Casimir bounds for Fe₁₀ as a 10-site fragment of the simple cubic lattice

All 10 sites are Fe³⁺ (s = 5/2). H = Σ J Sᵢ·Sⱼ over 12 bonds (model values, cm⁻¹):
J = 60 on 1–3, 1–6, 2–5, 2–8, 3–9, 5–10, 6–9, 8–10
J = 20 on 3–4, 4–5, 6–7, 7–8
Bound E₀, the lowest of its 6.0×10⁷ energies, by splitting H into solvable pieces.

Bounds, including those in the coupled state's steps, are rounded outwards (lower ones down, upper ones up). Gaps, the slack and its shares come from the printed numbers.

If H is a sum of pieces, E₀ is at least the sum of their lowest eigenvalues. S(A) sums the spins on the sites A, so S(A)² = Σ s(s+1) + 2Σ Sᵢ·Sⱼ. Two such spins of sizes a and b, coupled to c (written a ⊗ b → c), have S(A)·S(B) = [c(c+1) − a(a+1) − b(b+1)]/2. Images are under the 16 symmetries generated by (2 10), (3 6)(4 7)(5 8) and (1 2)(3 5)(6 8)(9 10).

Minimizing each bond, E₀ ≥ −8×60×(5/2)×(5/2 + 1) − 4×20×(5/2)×(5/2 + 1) = −4900. That would need S₃·S(1,4,9) = −3×8.75 = −26.25, below its minimum −21.25.

A star is a site with some of its neighbours. A linear program shares the couplings among stars:
  20 S₃·S(1,4,9) ≥ −20×(5/2)×(15/2 + 1) = −425; likewise S₅·S(2,4,10), S₆·S(1,7,9) and S₈·S(2,7,10)
  40 S₁·S(3,6) ≥ −40×(5/2)×(5 + 1) = −600; likewise S₂·S(5,8), S₉·S(3,6) and S₁₀·S(5,8)
Pairs in several pieces get their full J: 40 + 20 = 60 on 1–3 (and pairs equivalent by symmetry). So E₀ ≥ −4×425 − 4×600 = −4100. Bicliques such as S(1,9)·S(3,6) gain nothing.

Any state's mean energy bounds E₀ from above. A collinear state with 3, 5, 6, 8 down satisfies every bond and gives −8×375 − 4×125 = −3500. In a coupled state Sᵢ acts as gᵢS(A) (projection theorem), with g = 1 at first. Joining A to B adds the energy K times the product S(A)·S(B), where K = Σ J gᵢgⱼ over the bonds between them:
  Align S(1,9) to 5: g = 1/2.
  Align S(2,7,10) to 15/2: g = 1/3.
  Align S(3,6) to 5: g = 1/2.
  S(2,7,10) with S₈, 15/2 ⊗ 5/2 → 5: product (30 − 63.75 − 8.75)/2 = −21.25, K = 2×60×(1/3) + 20×(1/3) = 140/3, energy −2975/3; g scales by (63.75 − 21.25)/30 = 17/12 and −5/12.
  S(2,7,8,10) with S₄, 5 ⊗ 5/2 → 15/2: product (63.75 − 30 − 8.75)/2 = 12.5, K = 0, energy 0; g scales by (30 + 12.5)/63.75 = 2/3 and 1/3.
  S(2,4,7,8,10) with S₅, 15/2 ⊗ 5/2 → 5: product (30 − 63.75 − 8.75)/2 = −21.25, K = 2×60×(17/54) + 20×(1/3) = 400/9, energy −8500/9; g scales by (63.75 − 21.25)/30 = 17/12 and −5/12.
  S(1,9) with S(2,4,5,7,8,10), 5 ⊗ 5 → 10: product (110 − 30 − 30)/2 = 25, K = 0, energy 0; g scales by 1/2 and 1/2.
  S(1,2,4,5,7,8,9,10) with S(3,6), 10 ⊗ 5 → 5: product (30 − 110 − 30)/2 = −55, K = 4×60×(1/4)×(1/2) + 20×(17/72)×(1/2) + 20×(289/1296)×(1/2) = 22415/648, energy < −1902.5.
So E₀ ≤ −2975/3 − 8500/9 − 1902.5 < −3838.6, with S = 5.

method | certified E₀ | relative gap to −3973.1
12 bonds | ≥ −4900.0 | 23%
+ 22 stars | ≥ −4100.0 | 3.2%
+ 2 bicliques | ≥ −4100.0 | 3.2%
+ mixtures of S(A)², S(B)², S(A)·S(B) (0.2 s) | ≥ −4100.0 | 3.2%
SDP, ⟨O†O⟩ ≥ 0 for O linear in the spins (11 moments, <0.1 s) | ≥ −4900.1 | 23%
SDP, O quadratic (164 moments, 0.1 s) | ≥ −3979.0 | 0.15%
collinear | ≤ −3500.0 | 12%
coupled | ≤ −3838.6 | 3.4%
matrix-product state (80 multiplets kept, S = 5, 1 s) | ≤ −3973.1 | 0

Uncertified ⟨Sᵢ·Sⱼ⟩, averaged over images, in the matrix-product state (coupled state in brackets): −7.27 (−6.88) on 1–3, −6.03 (−6.70) on 3–4. The last split's slack, −3973.1 + 4100 = 126.9, divides among its pieces by how far their means in that state (from unrounded correlations) exceed their minima:
piece | mean | minimum | share with images
40 S₁·S(3,6) | −581.8 | −600 | 57%
20 S₃·S(1,4,9) | −411.5 | −425 | 43%